Raising a lower bound a few operators at a time: 3 electrons in 3 orbitals of Al₄⁻ as a rhombus with sides of 2.55 Å and an angle of 55° at atoms 1 and 3

Al₄⁻, as a rhombus with sides of 2.55 Å and an angle of 55° at atoms 1 and 3. It lies in the yz plane. We keep 3 electrons in 3 localized ROHF/6-31G* orbitals of the doublet, and freeze the other 50. Filled in the mean field: 1 = py(Al1) + pz(Al2) − py(Al3) − pz(Al4). Half filled: 2 = sp(Al2) + sp(Al4). Empty: 3 = py(Al1) − sp(Al2) + py(Al3) + sp(Al4).

Let a_p and b_p remove an up and a down electron from orbital p, and E_pq = a_p†a_q + b_p†b_q. Then H = Σ h_pq E_pq + ½ Σ (pq|rs) (E_pq E_rs − δ_qr E_ps) is defined by these rounded integrals, with h_pq = h_qp and (pq|rs) = (qp|rs) = (rs|pq). Any others are set to zero. That can drop small repulsion integrals, apart from their mean field, which we add to h. With that and the rounding, this H is only a model of the active space. Energies are in millihartree.
h11 = −455, h22 = −435, h33 = −278, h13 = 8
(11|11) = 210, (11|22) = 190, (11|33) = 202, (22|22) = 235, (22|33) = 186, (33|33) = 215
(12|12) = 8, (13|13) = 44, (23|23) = 20
(11|13) = −2, (22|13) = −7, (33|13) = 18
(12|23) = −2

E₀ is the lowest energy of this finite-basis H for N↑ = 2 up and N↓ = 1 down electrons. Write u_p = a_p†a_p and d_p = b_p†b_p for the occupations. ⟨H⟩ is linear in the moments, the expectation values of normal-ordered products, which make up the reduced density matrices (RDMs). As H is real, we can take the state to be real, so that a product and its adjoint have the same moment. Minimizing ⟨H⟩ over all values of the moments that meet a chosen set of necessary conditions is a semidefinite program, and gives a lower bound (the variational 2-RDM method, or bootstrap).

The N-representability conditions that we impose are:
- Sum rules: ⟨(N↑ − 2)X⟩ = ⟨(N↓ − 1)X⟩ = 0, where X is 1, a_p†a_q or b_p†b_q.
- Box bounds: a product of occupations has a moment between 0 and 1, and any other moment is within ±0.5.
- ⟨A†A⟩ ≥ 0 for each single operator A that is a product of one or two creators or annihilators.
- The square O†O has ⟨O†O⟩ ≥ 0 for every real combination O of the operators in a chosen basis, so that their moment matrix ⟨A†B⟩ is positive semidefinite. It has a block for each way of changing N↑ and N↓: a†a (with b†b and 1), a†b, b†a, aa, ba, bb, a†a†, a†b†, b†b†, a, b, a† and b†. Complete blocks give the P (pair), Q (hole pair) and G (particle–hole) conditions.

This H is small enough to diagonalize, so we do that first. To make a trial state, we take the main kets of the exact lowest state, and optimize and round their amplitudes. This trial state, which we don't normalize, gives an upper bound. In its kets, pq creates the singlet pair a_p†b_q† + a_q†b_p†, pp creates a_p†b_p†, and a lone p creates a_p†.
ψ = 100|11 2⟩ − 13|33 2⟩ − 2|23 1⟩
Its energy is U ≈ −768.716, and its correlation energy, counted from its first ket, is 5.7. The orbitals hold 1.97, 1.00 and 0.03 electrons. By the gap we mean U minus the lower bound, and by a gain or loss a rise or fall of the lower bound. We also solve with complete blocks beforehand, and use that bound and E₀ to judge our progress and decide when to stop.

We start with an empty basis. The bound is then −968.0.

At each step we look for single operators or small groups that would rule out the current minimizer, and shortlist them, mainly by cheap estimates that use ψ. We try each candidate by solving again, and keep the one that raises the bound most per operator. Those that we show or work through are picked afterwards: the winner, and a sample that favours large gains and violations. Choices are made before rounding, and ties or very near ties are broken arbitrarily. Gains, losses and computed bounds follow from the rounded gaps, so a very small gain or loss shows as zero. Moments, matrix entries, weights and other diagnostics are each rounded from unrounded values, so they can disagree in the last digits, or show as zero when small. Numbers are computed in floating point unless they are called proved. Proved bounds are rounded outwards, and the windows between them come from the printed numbers, as do percentages. By the minimizer we mean the optimal moments, taken near their analytic centre if they aren't unique.

The dual solution is a certificate: it writes ⟨H⟩ as the bound plus nonnegative terms, such as weighted squares. A term's slack is its value in ψ, so the slacks add up to the gap and show where the bound, or ψ, falls short. In a tight certificate, an operator's square can therefore have a large weight only if the operator nearly annihilates ψ. A certificate's split into squares isn't unique, so squares that we quote in different places can come from different splits.

Step 1. The gap is 199.3. We try 22 candidates, and show 8.
(a) The minimizer has ⟨a1†b3†b1a3⟩ = −0.5 (0.00 in ψ; coefficient 88 in ⟨H⟩, counting every term with this moment), ⟨u1⟩ = 1, ⟨u3⟩ = 0, ⟨u1d1⟩ = 1 and ⟨u3d3⟩ = 0. For O = b1†a1 − b3†a3,
⟨O†O⟩ = [⟨u1⟩ − ⟨u1d1⟩] + [⟨u3⟩ − ⟨u3d3⟩] + 2⟨a1†b3†b1a3⟩ = 0.00 + 0.00 − 1.00 = −1.00, against less than 0.01 in ψ.
Adding b1†a1 and b3†a3 would constrain ⟨a1†b3†b1a3⟩, whose box-bound term has slack 44. They gain 44.0.
(b) The minimizer has ⟨u3b1†b3⟩ = −0.5 (0.00 in ψ; coefficient 36 in ⟨H⟩), ⟨d3a1†a3⟩ = −0.5 (0.00 in ψ; coefficient 36 in ⟨H⟩), ⟨u1d3⟩ = 0, ⟨u3d1⟩ = 0, ⟨u1b1†b3⟩ = −0.5, ⟨d1a1†a3⟩ = −0.5 and ⟨a1†b1†b3a3⟩ = −0.5. For O = b3a1 + b1a3 + b3a3 + 0.6 b1a1,
⟨O†O⟩ = ⟨u1d3⟩ + ⟨u3d1⟩ + ⟨u3d3⟩ + 0.36⟨u1d1⟩ + 2⟨a1†b3†b1a3⟩ + 2⟨d3a1†a3⟩ + 1.2⟨u1b1†b3⟩ + 2⟨u3b1†b3⟩ + 1.2⟨d1a1†a3⟩ + 1.2⟨a1†b1†b3a3⟩ = 0.36 (diagonal) − 4.80 (cross terms) = −4.44, against 0.24 in ψ.
Adding b1a1, b3a1, b1a3 and b3a3 would constrain ⟨a1†b3†b1a3⟩, ⟨a1†b1†b3a3⟩, ⟨u3b1†b3⟩, ⟨d3a1†a3⟩ and 2 more, whose box-bound terms have slack 44 + 33 + 22 + 20 + 2 = 121. They gain 127.8.
Gains from other candidates: a1†b1 and a3†b3 → 44.0; b3a1, b1a3 and b3a3 → 87.0; a1†b1† and a3†b3† → 34.8; a1†b2†, a2†b1† and a2†b3† → 17.0; a1†b2†, a2†b1†, a2†b3† and a3†b2† → 37.7; a1†b3† and a3†b1† → 44.0.
We keep b1a1, b3a1, b1a3 and b3a3. To see why b3a3 and b1a1 go together, note that b3a3|33 2⟩ = b1a1|11 2⟩. These kets have amplitudes −13 and 100 in ψ, so they cancel in b3a3 + 0.13 b1a1. Its square averages to 0 in ψ, against 0.017 for b3a3 alone. The new certificate has b1a1 in the square of b3a3 + 0.14 b1a1 + 0.05 b3a1 + …, with weight 313, and its cross terms with b1a1 supply all of the coefficient 88 of ⟨a1†b1†b3a3⟩ in ⟨H⟩.

Step 2. The gap is 71.5. We try 22 candidates, and show 9.
(a) The minimizer has ⟨a2†b2†b1a3⟩ = 0.5 (0.00 in ψ; coefficient −4 in ⟨H⟩), ⟨u2d2⟩ = 0 and ⟨u3d1⟩ = 0.00. For O = b2a2 − b1a3,
⟨O†O⟩ = ⟨u2d2⟩ + ⟨u3d1⟩ − 2⟨a2†b2†b1a3⟩ = 0.00 + 0.00 − 1.00 = −1.00, against 0 in ψ.
Adding b2a2 would constrain ⟨a2†b2†b3a3⟩, ⟨a1†b1†b2a2⟩, ⟨a1†b3†b2a2⟩ and ⟨a2†b2†b1a3⟩, whose box-bound terms have slack 20 + 8 + 2 + 2 = 32. It gains 31.6.
(b) The minimizer has ⟨a2†b3†b2a3⟩ = −0.5 (0.00 in ψ; coefficient 40 in ⟨H⟩), ⟨u2⟩ = 0.98, ⟨u3⟩ = 0.02, ⟨d2⟩ = 0, ⟨d3⟩ = 0.02, ⟨u2d3⟩ = 0 and ⟨u3d2⟩ = 0. For O = a2†b3† + 0.4 a3†b2†,
⟨O†O⟩ = [1 − ⟨u2⟩ − ⟨d3⟩ + ⟨u2d3⟩] + 0.16[1 − ⟨u3⟩ − ⟨d2⟩ + ⟨u3d2⟩] + 0.8⟨a2†b3†b2a3⟩ = 0.00 + 0.16 − 0.40 = −0.24, against 0.16 in ψ.
Adding a2†b3† and a3†b2† would constrain ⟨a2†b3†b2a3⟩, whose box-bound term has slack 20. They gain 15.8.
Gains from other candidates: a2†a3 and b3†b2 → 19.9; a1†b1, a1†b3 and a2†b2 → 12.2; a1†b2 and a3†b2 → 4.0; a1†b3, a2†b2 and a3†b3 → 22.2; a2†b3 and a3†b2 → 19.9; b2a1, b3a2 and b2a3 → 26.0; a2†b2† and a3†b3† → 12.8.
We keep b2a2, which takes a pair from sp(Al2) + sp(Al4).

In tables, O combines the new operators, and perhaps some already in the basis, so that its square has a negative average at the minimizer.

Step 3. The gap is 39.9. We try 22 candidates, and show 8.
The off-diagonal moments that lower the minimizer's energy most, relative to ψ, are ⟨a2†b3†b2a3⟩ = −0.5 (0.00 in ψ; coefficient 40 in ⟨H⟩), ⟨a1†b2†b1a2⟩ = −0.5 (0.00 in ψ; coefficient 16 in ⟨H⟩), ⟨d2a1†a3⟩ = 0.5 (0.00 in ψ; coefficient −14 in ⟨H⟩) and ⟨u2b1†b3⟩ = 0.5 (0.02 in ψ; coefficient −14 in ⟨H⟩).
The minimizer has ⟨a2†b3†b2a3⟩ = −0.5 (0.00 in ψ; coefficient 40 in ⟨H⟩), ⟨d2a1†a3⟩ = 0.5 (0.00 in ψ; coefficient −14 in ⟨H⟩), ⟨a1†b2†b3a2⟩ = 0.5 (0.00 in ψ; coefficient −4 in ⟨H⟩), ⟨u1d2⟩ = 0.01, ⟨u2d3⟩ = 0 and ⟨u3d2⟩ = 0. For O = b2a1 − b3a2 − b2a3,
⟨O†O⟩ = ⟨u1d2⟩ + ⟨u2d3⟩ + ⟨u3d2⟩ − 2⟨a1†b2†b3a2⟩ − 2⟨d2a1†a3⟩ + 2⟨a2†b3†b2a3⟩ = 0.01 + 0.00 + 0.00 − 1.00 − 1.00 − 1.00 = −2.99, against 0.01 in ψ.
Adding b2a1, b3a2 and b2a3 would constrain ⟨a2†b3†b2a3⟩, ⟨d2a1†a3⟩ and ⟨a1†b2†b3a2⟩, whose box-bound terms have slack 20.0 + 4.0 + 2.0 = 26.0. They gain 26.0, though none of them helps alone.
Other candidates:
add | O | ⟨O†O⟩ | in ψ | gain
a2†a3, b2†b3 | a2†a3 + b2†b3 | −1.0 | 0.02 | 19.1
a1†b1, a2†b2 | a1†b1 − a2†b2 | −1.0 | <0.01 | 8.0
a2†b2, a3†b3 | a2†b2 − a3†b3 | −1.0 | <0.01 | 20.0
b1a2, b3a2, b2a3 | b3a2 + b2a3 − 0.6 b1a2 | −1.9 | 0.32 | 24.6
b3a2, b2a3 | b3a2 + b2a3 | −1.0 | 0.02 | 20.0
a1†b2†, a2†b1†, a2†b3† | a1†b2† + 0.8 a2†b1† − 0.8 a2†b3† | −1.8 | 0.01 | 12.0
a2†b3†, a3†b2† | a2†b3† + 0.4 a3†b2† | −0.24 | 0.16 | 15.8
We keep a2†b2 and a3†b3. The new certificate has a2†b2 in the square of a2†b2 − 0.48 a3†b3, with weight 41, and its cross terms with a2†b2 supply all of the coefficient 40 of ⟨a2†b3†b2a3⟩ in ⟨H⟩.

Step 4. The gap is 19.92. We try 22 candidates, and show 9.
Slack in each block or other part of the certificate, leaving out any that rounds to zero: box bounds 18.9, single operators 0.4, a†b 0.1, ba 0.5.
Terms with most slack, taking at most one from each block: 16(0.5 + ⟨a1†b2†b1a2⟩) has 8; 8.0(0.5 − ⟨d2a1†a3⟩) has 4.0; 6.0(0.5 − ⟨u2b1†b3⟩) has 2.9.
(a) The minimizer has ⟨a1†b2†b3a2⟩ = 0.5 (0.00 in ψ; coefficient −4 in ⟨H⟩), ⟨a1†b2†b1a2⟩ = −0.5 (0.00 in ψ; coefficient 16 in ⟨H⟩), ⟨u2b1†b3⟩ = 0.5 (0.02 in ψ; coefficient −14 in ⟨H⟩), ⟨u1d2⟩ = 0.01, ⟨u2d1⟩ = 0.97 and ⟨u2d3⟩ = 0. For O = b2a1 − b3a2 + 0.6 b1a2,
⟨O†O⟩ = ⟨u1d2⟩ + ⟨u2d3⟩ + 0.36⟨u2d1⟩ − 2⟨a1†b2†b3a2⟩ + 1.2⟨a1†b2†b1a2⟩ − 1.2⟨u2b1†b3⟩ = 0.01 + 0.00 + 0.35 − 1.00 − 0.60 − 0.60 = −1.84, against 0.34 in ψ.
Adding b2a1, b1a2 and b3a2 would constrain ⟨a1†b2†b1a2⟩, ⟨u2b1†b3⟩ and ⟨a1†b2†b3a2⟩, whose box-bound terms have slack 8.0 + 2.9 + 2.0 = 12.9. They gain 10.09, though none of them helps alone.
(b) The minimizer has ⟨d2a1†a3⟩ = 0.5 (0.00 in ψ; coefficient −14 in ⟨H⟩), ⟨a2†b1†b2a3⟩ = 0.5 (0.02 in ψ; coefficient −4 in ⟨H⟩) and ⟨u3d2⟩ = 0. For O = b2a1 − b2a3 + 0.6 b1a2,
⟨O†O⟩ = ⟨u1d2⟩ + ⟨u3d2⟩ + 0.36⟨u2d1⟩ − 2⟨d2a1†a3⟩ + 1.2⟨a1†b2†b1a2⟩ − 1.2⟨a2†b1†b2a3⟩ = 0.01 + 0.00 + 0.35 − 1.00 − 0.60 − 0.60 = −1.84, against 0.33 in ψ.
Adding b2a1, b1a2 and b2a3 would constrain ⟨a1†b2†b1a2⟩, ⟨d2a1†a3⟩ and ⟨a2†b1†b2a3⟩, whose box-bound terms have slack 8.0 + 4.0 + 1.9 = 13.9. They gain 11.23, though none of them helps alone.
(c) The minimizer has ⟨d1⟩ = 0.97, ⟨d2⟩ = 0.01, ⟨u1d1⟩ = 0.97 and ⟨u2d2⟩ = 0.01. For O = a1†b1 − a2†b2,
⟨O†O⟩ = [⟨d1⟩ − ⟨u1d1⟩] + [⟨d2⟩ − ⟨u2d2⟩] + 2⟨a1†b2†b1a2⟩ = 0.00 + 0.00 − 1.00 = −1.00, against less than 0.01 in ψ.
Adding a1†b1 would constrain ⟨a1†b2†b1a2⟩, whose box-bound term has slack 8.0. It gains 8.12.
Gains from other candidates: a1†a2 and b1†b2 → 7.96; a1†a3 and d2 → 3.99; a1†b1 and a1†b3 → 13.25; a1†b3 → 2.04; a1†b2†, a2†b1† and a2†b3† → 12.03; a1†b2†, a2†b1† and a3†b2† → 9.48.
We keep a1†b1.

Step 5. The gap is 11.80. We try 22 candidates, and show 12.
Slack by part: box bounds 10.9, single operators 0.2, a†b 0.1, ba 0.6.
Terms with most slack: 8.0(0.5 − ⟨d2a1†a3⟩) has 4.0; 6.0(0.5 − ⟨u2b1†b3⟩) has 2.9; 4.0(0.5 − ⟨a1†b2†b3a2⟩) has 2.0.
(a) The minimizer has ⟨a1†b2†b3a2⟩ = 0.5 (0.00 in ψ; coefficient −4 in ⟨H⟩), ⟨d2⟩ = 0.01, ⟨d3⟩ = 0.02, ⟨u1d3⟩ = 0.02 and ⟨u2d2⟩ = 0.01. For O = a1†b3 + a2†b2,
⟨O†O⟩ = [⟨d3⟩ − ⟨u1d3⟩] + [⟨d2⟩ − ⟨u2d2⟩] − 2⟨a1†b2†b3a2⟩ = 0.00 + 0.00 − 1.00 = −1.00, against 0.01 in ψ.
Adding a1†b3 would constrain ⟨a1†b2†b3a2⟩, whose box-bound term has slack 2.0. It gains 5.13.
(b) The minimizer has ⟨d2a1†a3⟩ = 0.5 (0.00 in ψ; coefficient −14 in ⟨H⟩), ⟨u3⟩ = 0.02 and ⟨u1u3⟩ = 0.02. For O = a1†a3 − d2,
⟨O†O⟩ = [⟨u3⟩ − ⟨u1u3⟩] + ⟨d2⟩ − 2⟨d2a1†a3⟩ = 0.00 + 0.01 − 1.00 = −0.99, against 0.02 in ψ.
Adding a1†a3 and d2 would constrain ⟨d2a1†a3⟩, whose box-bound term has slack 4.0. They gain 3.99.
(c) The minimizer has ⟨u2⟩ = 0.98, ⟨u1u2⟩ = 0.98 and ⟨d2d3⟩ = 0. For O = a1†a2 − b3†b2,
⟨O†O⟩ = [⟨u2⟩ − ⟨u1u2⟩] + [⟨d2⟩ − ⟨d2d3⟩] − 2⟨a1†b2†b3a2⟩ = 0.00 + 0.01 − 1.00 = −0.99, against 0.01 in ψ.
Adding a1†a2 and b3†b2 would constrain ⟨a1†b2†b3a2⟩, whose box-bound term has slack 2.0. They gain 1.99.
Gains from other candidates: a1†a3, u2 and d2 → 3.99; a3†b1 → 4.39; b1†a2 and b3†a2 → 2.24; b2a1, b1a2 and b2a3 → 5.97; b2a1 and b3a2 → 1.99; b2a1, b3a2 and b2a3 → 5.99; b2a1 and b2a3 → 4.00; b1a2 and b2a3 → 1.97; a2†b1† and a2†b3† → 2.16.
We keep a1†b3.

Step 6. The gap is 6.67. We try 22 candidates, and show 7.
Slack by part: box bounds 6.0, single operators 0.1, a†b 0.1, ba 0.5.
(a) The minimizer has ⟨d2a1†a3⟩ = 0.5 (0.00 in ψ; coefficient −14 in ⟨H⟩), ⟨u1d2⟩ = 0.01 and ⟨u3d2⟩ = 0. For O = b2a1 − b2a3,
⟨O†O⟩ = ⟨u1d2⟩ + ⟨u3d2⟩ − 2⟨d2a1†a3⟩ = 0.01 + 0.00 − 1.00 = −0.99, against less than 0.01 in ψ.
Adding b2a1 and b2a3 would constrain ⟨d2a1†a3⟩, whose box-bound term has slack 2.1. They gain 3.97, though neither helps alone.
(b) The minimizer has ⟨u3⟩ = 0.02, ⟨d2⟩ = 0.01 and ⟨u1u3⟩ = 0.02. For O = a1†a3 − d2,
⟨O†O⟩ = [⟨u3⟩ − ⟨u1u3⟩] + ⟨d2⟩ − 2⟨d2a1†a3⟩ = 0.00 + 0.01 − 1.00 = −0.99, against 0.02 in ψ.
Adding a1†a3 and d2 would constrain ⟨d2a1†a3⟩, whose box-bound term has slack 2.1. They gain 3.93.
Gains from other candidates: a1†b2 and a3†b2 → 3.97; a3†b1 → 2.09; b1†a1, b1†a3 and b2†a2 → 5.44; b3†a1 and b3†a3 → 3.70; b2a1, b1a2 and b2a3 → 5.94.
We keep a3†b1. Note that a1†b3|33 2⟩ = −a3†b1|11 2⟩. These kets have amplitudes −13 and 100 in ψ, so they cancel in a1†b3 − 0.13 a3†b1. Its square averages to 0 in ψ, against 0.017 for a1†b3 alone. The new certificate has a3†b1 in the square of a1†b3 − 0.12 a3†b1 − 0.08 a2†b2 − 0.05 a1†b1 + …, with weight 206, and its cross terms with a3†b1 supply 51 of the coefficient 88 of ⟨a1†b1†b3a3⟩ in ⟨H⟩.

Step 7. The gap is 4.58. We try 22 candidates, and show 11.
(a) The minimizer has ⟨d2a1†a3⟩ = 0.5 (0.00 in ψ; coefficient −14 in ⟨H⟩), ⟨u1d2⟩ = 0.01 and ⟨u3d2⟩ = 0.00. For O = b2a1 − b2a3,
⟨O†O⟩ = ⟨u1d2⟩ + ⟨u3d2⟩ − 2⟨d2a1†a3⟩ = 0.01 + 0.00 − 1.00 = −0.99, against less than 0.01 in ψ.
Adding b2a1 and b2a3 would constrain ⟨d2a1†a3⟩, whose box-bound term has slack 3.88. They gain 3.99, though neither helps alone.
(b) The minimizer has ⟨a1†a3⟩ = 0.5 (0.00 in ψ; coefficient 16 in ⟨H⟩), ⟨u1⟩ = 0.99, ⟨u3⟩ = 0.01, ⟨d1⟩ = 0.97, ⟨u1d1⟩ = 0.97, ⟨u3d1⟩ = 0 and ⟨d1a1†a3⟩ = 0.00. For O = a1†b1† + a3†b1†,
⟨O†O⟩ = [1 − ⟨u1⟩ − ⟨d1⟩ + ⟨u1d1⟩] + [1 − ⟨u3⟩ − ⟨d1⟩ + ⟨u3d1⟩] + 2[⟨d1a1†a3⟩ − ⟨a1†a3⟩] = 0.01 + 0.02 − 1.00 = −0.97, against 0.02 in ψ.
Adding a1†b1† and a3†b1† would constrain ⟨a1†a3⟩, whose box-bound term has slack 0.06. They gain 3.88.
(c) The minimizer has ⟨d2⟩ = 0.01. For O = a1†b2 + a3†b2,
⟨O†O⟩ = [⟨d2⟩ − ⟨u1d2⟩] + [⟨d2⟩ − ⟨u3d2⟩] − 2⟨d2a1†a3⟩ = 0.00 + 0.01 − 1.00 = −0.99, against 0 in ψ.
Adding a1†b2 and a3†b2 would constrain ⟨d2a1†a3⟩, whose box-bound term has slack 3.88. They gain 4.00, though neither helps alone.
Gains from other candidates: a1†a3, a3†a1 and d2 → 3.90; a1†a3 and d2 → 3.90; a2†a1 and b1†b2 → 0.57; a1†b2 and a2†b1 → 0.57; b1†a1 and b1†a3 → 3.87; b3†a1 and b3†a3 → 3.61; a1†b3† and a3†b3† → 3.62; a1† and a3† → 2.88.
We keep a1†b2 and a3†b2. Since a1†b2 puts an electron into the nearly full orbital 1, it nearly annihilates ψ, and its square averages to about 0 there. The new certificate has a1†b2 in the square of a1†b2 + 0.03 a3†b2, with weight 157, and its cross terms with a1†b2 supply −8.0 of the coefficient −14 of ⟨d2a1†a3⟩ in ⟨H⟩.

Step 8. The gap is 0.577. We try 9 candidates.
Terms with most slack: the square of b2a2 + 0.21 b3a3 + 0.13 b1a1 − 0.09 b1a3 + … with weight 50 has 0.56.
As a check, we then solve for each operator not yet in block a†b, with these gains: a2†b1 → 0.568; a2†b3 → 0.568.
The best of these is also the best of our candidates. We keep a2†b1. The new certificate has a2†b1 in the square of a2†b1 − 0.14 a1†b2 + 0.06 a3†b2, with weight 39, and its cross terms with a2†b1 supply 11 of the coefficient 16 of ⟨a1†b1†b2a2⟩ in ⟨H⟩.

With 13 operators added, the bound is −768.725 and the gap is 0.009. We stop here, because little is left to gain in this way.

Completing every block, which gives all of P, Q and G, would leave a gap of 0.009. Adding the T1 and T2 conditions as well, ⟨O†O + OO†⟩ ≥ 0 for every cubic O, would leave 0.009.

Call an orbital full if it holds over 1.5 electrons in ψ, empty if under 0.5, and otherwise half-full. This is what the bound loses when a whole class of operators is taken out of the basis, leaving aside the constant and any linear operators:
takes electrons from | puts them into | operators | loss
full | full | 1 | 8.00
half-full | full | 1 | 4.57
empty | full | 1 | 2.911
full | half-full | 1 | 0.568
half-full | half-full | 1 | 32.0
full | empty | 1 | 2.139
half-full | empty | 1 | 4.00
empty | empty | 1 | 20.01
full, full | – | 1 | 0.162
empty, full | – | 2 | 26.03
half-full, half-full | – | 1 | 22.00
empty, empty | – | 1 | 34.2

A cheaper search takes the candidate with the highest score per operator at each step, without trying the others. Let −v be the lowest eigenvalue that the candidate's block would have at the minimizer, and s the average in ψ of that eigenvector's square. From the same start, each score picks up to 13 operators, and stops sooner if it finds no candidate that fits. These are its picks, and the gap after each:
By the violation v: a1†b2†, a2†b1†, a2†b3† and a3†b2† → 161.6; a1†b3†, a3†b1† and a3†b3† → 109.0; a1†b1† → 50.3; a2†b2† → 22.68; a2†b2 and a3†b3 → 17.16; a1†b3 → 8.24; a3†b1 → 2.407.
By the relative violation v/(v + s): a1†b2 and a2†b1 → 191.3; a2†b3 → 182.3; a3†b2 → 155.3; a1†b1 and a3†b3 → 111.3; a2†b2 → 83.3; a1†b3 → 42.3; a3†b1 → 0.009.
By their product v²/(v + s): a1†b2†, a2†b1† and a2†b3† → 182.3; a3†b2† → 161.6; a1†b1, a1†b3 and a3†b3 → 79.1; a3†b1 → 39.6; a1†b2 and a2†b1 → 31.6; a3†b2 → 25.61; a2†b3 → 3.16; a2†b2 → 0.009.
The search above left 0.009 after 13 operators.

For a proof in whole numbers, we take the conditions that we chose, and leave out operators or split blocks wherever that loses little. We then search for whole numbers near their sum-of-squares certificate for 40⟨H⟩, by lattice reduction and simulated annealing. Each Gram matrix Z below is given by its lower triangle. It is positive semidefinite, since in Gaussian elimination every pivot is positive, and so Σ Z_AB ⟨A†B⟩ ≥ 0.

a1†b3: 4820
a2†b2: 80 4597
a1†b1: −154 −320 3735
a3†b3: 125 −800 −982 2823
a3†b1: −639 80 41 −86 88
Pivots: 4820, 4596, 3708, 2392, 0.42

a1†b2: 6939
a2†b1: −207 2940
a3†b2: 160 80 667
Pivots: 6939, 2934, 661

b3a3: 8970
b3a1: 965 3893
b1a3: 914 778 1904
b2a2: 800 −80 0 632
b1a1: 1121 46 81 113 142
Pivots: 8970, 3789, 1689, 552, 0.05

Sum rules: (N↑ − 2)(−8349 + 3411 u1 − 400 a1†a3 + 3869 u2 + 2771 u3 + 5553 d1 − 560 b1†b3 + 7926 d2 + 2453 d3) + (N↓ − 1)(−13857 + 6440 u1 − 240 a1†a3 + 4987 u2 − 4355 d1 − 400 b1†b3 − 4067 d2 − 5013 d3)
Subtract the averages of all these from 40⟨H⟩. For example, these coefficients of 40⟨H⟩ split as follows:
⟨b1†b3⟩: 640 = −480 (a†b) + 1120 (sum rules)
⟨u1b1†b3⟩: −160 = 308 (a†b) + 92 (ba) − 560 (sum rules)
⟨a1†b1†b3a3⟩: 3520 = 1278 (a†b) + 2242 (ba)
⟨d3a1†a3⟩: 1440 = −250 (a†b) + 1930 (ba) − 240 (sum rules)
⟨u2b1†b3⟩: −560 = −560 (sum rules)
The remainder is −30555 − 195⟨u2⟩ + 106⟨d2⟩ + 138⟨u1u3⟩ + 173⟨u1d2⟩ + 114⟨u1d3⟩ + 452⟨u2d2⟩ + 711⟨u3d1⟩ + 181⟨u3d2⟩ + 15702⟨d1d2⟩ + 15688⟨d1d3⟩ + 15720⟨d2d3⟩, which by the box bounds is at least −30750.
So E₀ ≥ −30750/40. The computed bound was −768.725, so this shorter proof gives up 0.025.

With the trial state, we have proved −768.750 ≤ E₀ ≤ −768.715, a window of 0.035, or 0.61% of ψ's correlation energy. Our earlier diagonalization gave E₀ ≈ −768.724, so the lower bound is off by 0.026 and the upper by 0.009.